Bounds on ground-state correlations in the Hubbard model on the stub chain at n = 1

Spin-½ electrons move on an infinite one-dimensional lattice with sites A, B and C in each cell. Each cell's bonds, with the far end's cell offset in brackets, are of two types:
  α (backbone): A–B, B–A(1), with t = 1
  β (stubs): A–C, with t = 0.5
Coordination numbers are 3 for A, 2 for B, and 1 for C.

  H = −Σ_bonds t T_ij + Σ_sites (U/2) q_i²,

with T_ij = Σ_σ (c†_iσ c_jσ + h.c.) and q_i = n_i − 1. Here U = 12. There is n = 1 electron per site, and e is the ground-state energy per site. What can be proved about ⟨q(A0)²⟩ and ⟨S(A0)·S(B0)⟩, with S_i the spin at i, and about other local means, in any ground state averaged over the translations and point symmetries of H? Sites are named by position, so B1 is site B of cell 1.

Bounds and proved ranges are rounded outwards (lower ends down, upper ends up). Percentages and ratios come from the printed numbers.

Averaging also over spin rotations and the particle–hole symmetry changes none of the means bounded here. The state's expectation values (moments) have the given density, and obey four more kinds of constraint. Minimizing and maximizing a mean over all symmetric moments that do so is a semidefinite program, whose dual certifies the range.

Positivity: ⟨O†O⟩ ≥ 0 for every O on one bond, and for all linear combinations of the following. Operators are taken from windows: those of radius 0 to 4, counted in bonds, around the site B0 hold 1, 3, 7, 9 and 13 sites. The largest supplies c_i; b_i. That of radius 3 supplies S_i; {n_i, n_i²}; c_i c_i; c†_i c_j; c_i c_j; q_i c_j; S_i c_j; c†_i c_j c_j; S_i S_j. Here a pair i, j is a bond; b_iσ = (2n_i,−σ − 1)c_iσ. Adjoints and all spin components are included. Positivity is also imposed for all O on the sites B0 A1 B1 C1. These involve 750 moments and give e ≥ −0.1720.

Energy: a ground state lies below every trial state. Uncorrelated sites, filled at random so as to minimize just the on-site terms, have energy 0. A Hartree–Fock state (local spins up to 0.50, a net spin of 0.17 per site) gives e ≤ −0.1240. A matrix-product state of bond dimension 16 gives e ≤ −0.1611, with Sᶻ = 1/2 per cell. So the moments' energy is held below −0.1611.

Stationarity: ⟨[H, O]⟩ = 0 for every number-conserving O. A search among O of low degree gave 30 independent equations with no new moments, raising the bound to −0.1716. Of four simple examples, the three most violated without stationarity follow. We write P_ij = c†_i↑ c†_i↓ c_j↓ c_j↑ + h.c., X_ij = Σ_σ (c†_iσ c_jσ + h.c.)(n_i,−σ − ½), Y_ij = Σ_σ (c†_iσ c_jσ + h.c.)(n_i,−σ − n_j,−σ)², S_ij = ½ c†_i σ c_j + h.c. (σ being the Pauli matrices) and R_kij = c†_k↑ c†_k↓ (c_i↓ c_j↑ + c_j↓ c_i↑) + h.c.
O = Σ_σ (n_i,−σ − ½) c†_iσ c_jσ − h.c., with i = A1, j = B1, gives after merging equivalent terms
  −1 + 2⟨q(A1)²⟩ − ⟨q(A1) q(B1)⟩ + 4⟨S(A1)·S(B1)⟩ + 2⟨P(A1,B1)⟩ + 6⟨Y(A1,B1)⟩ + ⟨X(A1,A2)⟩ − 0.25⟨q(A1) T(B1,C1)⟩ + ⟨S(A1)·S(B1,C1)⟩ + 0.5⟨R(A1,B1,C1)⟩ − 0.5⟨q(A1) T(B0,B1)⟩ + 2⟨S(A1)·S(B0,B1)⟩ + ⟨R(A1,B0,B1)⟩ = 0.
From the best trial state's unrounded means these terms are about −1.00000, 0.07640, 0.01709, −1.64552, 0.03418, 2.52486, 0.01499, 0.00349, −0.01436, 0.00698, 0.01657, −0.06780 and 0.03313, with sum 0.00001. Without stationarity, the moments found at the lowest and highest ⟨q(A0)²⟩ make it −0.75 and 0.70.
O = Σ_σ (n_i,−σ − ½) c†_iσ c_jσ − h.c., with i = B1, j = A1, gives after merging equivalent terms
  −1 + 2⟨q(B1)²⟩ − ⟨q(A1) q(B1)⟩ + 4⟨S(A1)·S(B1)⟩ + 2⟨P(A1,B1)⟩ + 6⟨Y(A1,B1)⟩ + 0.5⟨X(B1,C1)⟩ + ⟨X(B0,B1)⟩ − 0.5⟨q(B1) T(A1,A2)⟩ + 2⟨S(B1)·S(A1,A2)⟩ + ⟨R(B1,A1,A2)⟩ = 0.
From the best trial state's unrounded means these terms are about −1.00000, 0.07046, 0.01709, −1.64552, 0.03418, 2.52486, 0.00213, 0.01530, 0.01654, −0.06814 and 0.03308, with sum −0.00002. Without stationarity, the moments found at the lowest and highest ⟨q(A0)²⟩ make it −0.71 and 0.69.
O = Σ_σ (n_i,−σ − ½) c†_iσ c_jσ − h.c., with i = A0, j = C0, gives after merging equivalent terms
  −0.5 + ⟨q(A0)²⟩ − 0.5⟨q(A0) q(C0)⟩ + 2⟨S(A0)·S(C0)⟩ + ⟨P(A0,C0)⟩ + 6⟨Y(A0,C0)⟩ − ⟨q(A0) T(B0,C0)⟩ + 4⟨S(A0)·S(B0,C0)⟩ + 2⟨R(A0,B0,C0)⟩ = 0.
From the best trial state's unrounded means these terms are about −0.500, 0.038, 0.002, −0.440, 0.003, 0.912, 0.014, −0.057 and 0.028, which cancel to three decimals. Without stationarity, the moments found at the lowest and highest ⟨q(A0)²⟩ make it −0.26 and 0.26.

Stability: the state is a ground state of H − μN for some chemical potential μ, so ⟨O†[H − μN, O]⟩ ≥ 0. This is imposed for linear combinations of one-site operators from the window of radius 3. Particle–hole symmetry allows μ = 0, so they may add or remove particles. For Hermitian O it is the sum rule ⟨[O, [H, O]]⟩ ≥ 0:
  O = q(A0) gives 2⟨T(A0,B0)⟩ + 0.5⟨T(A0,C0)⟩ ≥ 0.

The table has the proved ranges as constraints are added, and then as some are weakened again.
constraints | ⟨q(A0)²⟩ | ⟨S(A0)·S(B0)⟩ | seconds
single bonds and energy | 0.0028 to 0.2650 | −0.748 to 0.003 | <0.1
positivity and energy | 0.0234 to 0.0640 | −0.452 to −0.356 | 3
+ stationarity | 0.0358 to 0.0502 | −0.446 to −0.359 | 4
+ stability | 0.0358 to 0.0502 | −0.446 to −0.359 | 4
all four, with the mean-field ceiling −0.1240 | 0.0270 to 0.0679 | −0.448 to −0.169 | 4
no energy ceiling | 0.0000 to 0.0703 | −0.448 to 0.250 | 4
no energy ceiling and no stability | 0.0000 to 1.0000 | −0.448 to 0.250 | 3
For ⟨q(A0)²⟩, stationarity narrows the range by 65%. With no ceiling it is 4.9 times as wide, and there stability cuts 93% of the range. For ⟨S(A0)·S(B0)⟩, stationarity narrows the range by 9.4%. With no ceiling it is 8.0 times as wide.

With all constraints, the proved ranges are these, beside uncertified values.
mean | bonds apart | proved range | best trial state | mean field
⟨q(A0)²⟩ | 0 | 0.0358 to 0.0502 | 0.0382 | 0.0305
⟨q(C0)²⟩ | 0 | 0.0006 to 0.0063 | 0.0033 | 0.0034
⟨q(B0)²⟩ | 0 | 0.032 to 0.047 | 0.035 | 0.027
⟨T(A0,B0)⟩ | 1 | 0.408 to 0.500 | 0.433 | 0.328
⟨T(A0,C0)⟩ | 1 | 0.031 to 0.236 | 0.157 | 0.164
⟨S(A0)·S(B0)⟩ | 1 | −0.446 to −0.359 | −0.411 | −0.246
⟨S(A0)·S(C0)⟩ | 1 | −0.454 to 0.157 | −0.220 | −0.244
⟨S(B0)·S(B1)⟩ | 2 | 0.063 to 0.238 | 0.173 | 0.236
⟨S(A0)·S(A1)⟩ | 2 | −0.087 to 0.250 | 0.167 | 0.235
⟨S(B0)·S(C0)⟩ | 2 | −0.232 to 0.241 | 0.161 | 0.242
⟨q(A0) q(B0)⟩ | 1 | −0.0228 to −0.0150 | −0.0171 | −0.0135
⟨q(A0) q(C0)⟩ | 1 | −0.0056 to −0.0002 | −0.0031 | −0.0034
⟨q(B0) q(B1)⟩ | 2 | −0.011 to 0.010 | −0.0004 | −0.00009
⟨q(B0) q(C0)⟩ | 2 | −0.0021 to 0.0020 | −0.0001 | −0.00002
⟨P(A0,C0)⟩ | 1 | 0.0002 to 0.0055 | 0.0031 | 0.0034
⟨P(A0,B0)⟩ | 1 | 0.0155 to 0.0216 | 0.0171 | 0.0135

The sign of the spin correlation is antiferromagnetic for ⟨S(A0)·S(B0)⟩, and ferromagnetic for ⟨S(B0)·S(B1)⟩, and left open for ⟨S(A0)·S(C0)⟩, ⟨S(A0)·S(A1)⟩ and ⟨S(B0)·S(C0)⟩. The ranges prove, for instance, ⟨q(A0)²⟩ > ⟨q(C0)²⟩, ⟨q(B0)²⟩ > ⟨q(C0)²⟩, ⟨T(A0,B0)⟩ > ⟨T(A0,C0)⟩ and ⟨q(A0) q(C0)⟩ > ⟨q(A0) q(B0)⟩. They exclude the mean-field value of 7 of these means. The energy itself is known to 6.5% of the 0.1611 gained over the uncorrelated sites: −0.1716 ≤ e ≤ −0.1611.